29 free fermions in a polyomino of 16 squares

· A · B C D
· E F G H ·
I J K L · ·
M N O P · ·

A to P are unit squares. Spinless fermions fill the lowest 29 levels λₙ of the continuum −∇² in their union, which has hard walls. Bound each level and the total energy. Which level is sin πx sin πy?

Bounds are rounded outwards (lower ones down, upper ones up). Gaps and percentages come from the printed bounds.

With area 16, the Li–Yau bound on the sum is 2π×29²/16 ≥ 330.2. Cutting the region into rectangles, and freeing each side that isn't entirely wall, lowers every level. A rectangle's levels are π² times the sum of (half-waves/length)² along x and y:

piece | size | hard on | levels/π²
A | 1×1 | left, right, top | 1 + (1/2)² = 5/4; too high: 1 + (3/2)² = 13/4
BCD | 3×1 | left, right, top | (1/3)² + (1/2)² = 13/36; (2/3)² + (1/2)² = 25/36; 1 + (1/2)² = 5/4; (4/3)² + (1/2)² = 73/36; too high: (1/3)² + (3/2)² = 85/36
EFGH | 4×1 | left, right | (1/4)² + 0 = 1/16; (1/2)² + 0 = 1/4; (3/4)² + 0 = 9/16; 1 + 0 = 1; (1/4)² + 1 = 17/16; (1/2)² + 1 = 5/4; (3/4)² + 1 = 25/16; (5/4)² + 0 = 25/16; 1 + 1 = 2; (3/2)² + 0 = 9/4; too high: (5/4)² + 1 = 41/16
IJKLMNOP | 4×2 | left, right, bottom | (1/4)² + (1/4)² = 1/8; (1/2)² + (1/4)² = 5/16; (1/4)² + (3/4)² = 5/8; (3/4)² + (1/4)² = 5/8; (1/2)² + (3/4)² = 13/16; 1 + (1/4)² = 17/16; (3/4)² + (3/4)² = 9/8; 1 + (3/4)² = 25/16; (1/4)² + (5/4)² = 13/8; (5/4)² + (1/4)² = 13/8; (1/2)² + (5/4)² = 29/16; (3/4)² + (5/4)² = 17/8; (5/4)² + (3/4)² = 17/8; (3/2)² + (1/4)² = 37/16; too high: 1 + (5/4)² = 41/16

Hard partitions raise every level:

piece | size | levels/π²
A, H | 1×1 | 1 + 1 = 2; too high: 1 + 2² = 5
BCD | 3×1 | (1/3)² + 1 = 10/9; (2/3)² + 1 = 13/9; 1 + 1 = 2; (4/3)² + 1 = 25/9; too high: (5/3)² + 1 = 34/9
EFGJKLNOP | 3×3 | (1/3)² + (1/3)² = 2/9; (1/3)² + (2/3)² = 5/9; (2/3)² + (1/3)² = 5/9; (2/3)² + (2/3)² = 8/9; (1/3)² + 1 = 10/9; 1 + (1/3)² = 10/9; (2/3)² + 1 = 13/9; 1 + (2/3)² = 13/9; (1/3)² + (4/3)² = 17/9; (4/3)² + (1/3)² = 17/9; 1 + 1 = 2; (2/3)² + (4/3)² = 20/9; (4/3)² + (2/3)² = 20/9; 1 + (4/3)² = 25/9; (4/3)² + 1 = 25/9; (1/3)² + (5/3)² = 26/9; (5/3)² + (1/3)² = 26/9; (2/3)² + (5/3)² = 29/9; (5/3)² + (2/3)² = 29/9; (4/3)² + (4/3)² = 32/9; too high: 1 + (5/3)² = 34/9
IM | 1×2 | 1 + (1/2)² = 5/4; 1 + 1 = 2; 1 + (3/2)² = 13/4; too high: 2² + (1/2)² = 17/4

Crouzeix–Raviart levels μₙ on triangles of diameter at most h give 1/λₙ ≤ 1/μₙ + (0.1893h)² (Liu). This proves λ₃₁ ≥ 31.6, which lets the Lehmann–Goerisch method turn 30 piecewise polynomial Ritz functions into lower bounds. Level by level, there are four lower bounds and two upper ones:

n | ≥ cut | ≥ enclosing 6×4 box | ≥ Liu | ≥ Lehmann | ≤ Ritz | ≤ partitioned
1 | 0.61 | 0.89 | 1.86 | 1.87572 | 1.87574 | 2.20
2 | 1.23 | 1.71 | 3.64 | 3.66815 | 3.66817 | 5.49
3 | 2.46 | 2.74 | 4.57 | 4.59009 | 4.59010 | 5.49
4 | 3.08 | 3.08 | 5.27 | 5.29360 | 5.29362 | 8.78
5 | 3.56 | 3.56 | 6.77 | 6.79969 | 6.79971 | 10.97
6 | 5.55 | 4.93 | 8.34 | 8.38670 | 8.38672 | 10.97
7 | 6.16 | 5.00 | 9.65 | 9.72370 | 9.72373 | 10.97
8 | 6.16 | 5.82 | 10.10 | 10.17988 | 10.17990 | 12.34
9 | 6.85 | 6.64 | 11.16 | 11.23786 | 11.23789 | 14.26
10 | 8.01 | 6.85 | 12.14 | 12.21180 | 12.21182 | 14.26
11 | 9.86 | 7.47 | 12.32 | 12.40275 | 12.40277 | 14.26
12 | 10.48 | 8.01 | 12.88 | 12.96059 | 12.96061 | 18.65
13 | 10.48 | 9.32 | 14.63 | 14.72882 | 14.72884 | 18.65
14 | 11.10 | 9.93 | 15.20 | 15.30473 | 15.30475 | 19.74
15 | 12.33 | 10.14 | 16.95 | 17.06648 | 17.06651 | 19.74
16 | 12.33 | 10.48 | 17.12 | 17.26270 | 17.26273 | 19.74
17 | 12.33 | 10.96 | 18.39 | 18.55997 | 18.56001 | 19.74
18 | 15.42 | 12.33 | 19.60 | 19.73920 | 19.73921 | 19.74
19 | 15.42 | 12.33 | 19.64 | 19.86724 | 19.86736 | 21.94
20 | 15.42 | 12.40 | 20.61 | 20.78170 | 20.78174 | 21.94
21 | 16.03 | 14.05 | 22.56 | 22.79946 | 22.79956 | 27.42
22 | 16.03 | 14.25 | 22.98 | 23.26945 | 23.26963 | 27.42
23 | 17.88 | 15.42 | 23.96 | 24.23385 | 24.23400 | 27.42
24 | 19.73 | 15.69 | 24.54 | 24.79611 | 24.79636 | 28.52
25 | 20.01 | 15.90 | 25.23 | 25.52945 | 25.52973 | 28.52
26 | 20.97 | 16.51 | 25.98 | 26.26602 | 26.26641 | 31.81
27 | 20.97 | 16.72 | 27.49 | 27.83552 | 27.83631 | 31.81
28 | 22.20 | 17.88 | 28.27 | 28.63631 | 28.63723 | 32.08
29 | 22.82 | 18.16 | 29.01 | 29.38382 | 29.38551 | 35.10

Below, bracketing sums the cut and partitioned columns, and the finer Liu row and the last row sum theirs. The other rows are separate runs. Rows with a polynomial degree use Lehmann–Goerisch and Ritz, on meshes that are plain or graded towards the re-entrant corners. Liu's totals are compared with the last upper bound.

method | size | total ≥ | total ≤ | gap/upper | time
bracketing | 4 and 5 pieces | 345 | 560 | 38% | –
Liu, h = 0.35 | 724 edges | 417.4 | – | 12% | 0.2 s
Liu, h = 0.088 | 12112 edges | 470.8 | – | 0.97% | 3.4 s
degree 2 | 213 functions | no bound, as Ritz value 30 is 32.37 | 495.8 | – | 20 ms
degree 3 | 511 functions | 467.7 | 476.8 | 1.9% | 70 ms
degree 3, graded | 1021 functions | 471.5 | 476.1 | 0.97% | 0.1 s
degree 5, graded | 4391 functions | 475.3913 | 475.3967 | 0.0011% | 0.7 s

The function sin πx sin πy vanishes on every grid line, so 2π² = 19.739… is an exact level. Only the enclosure of λ₁₈ contains it, so it is that level, and simple. It has 16 nodal domains, where Courant's theorem allows 18.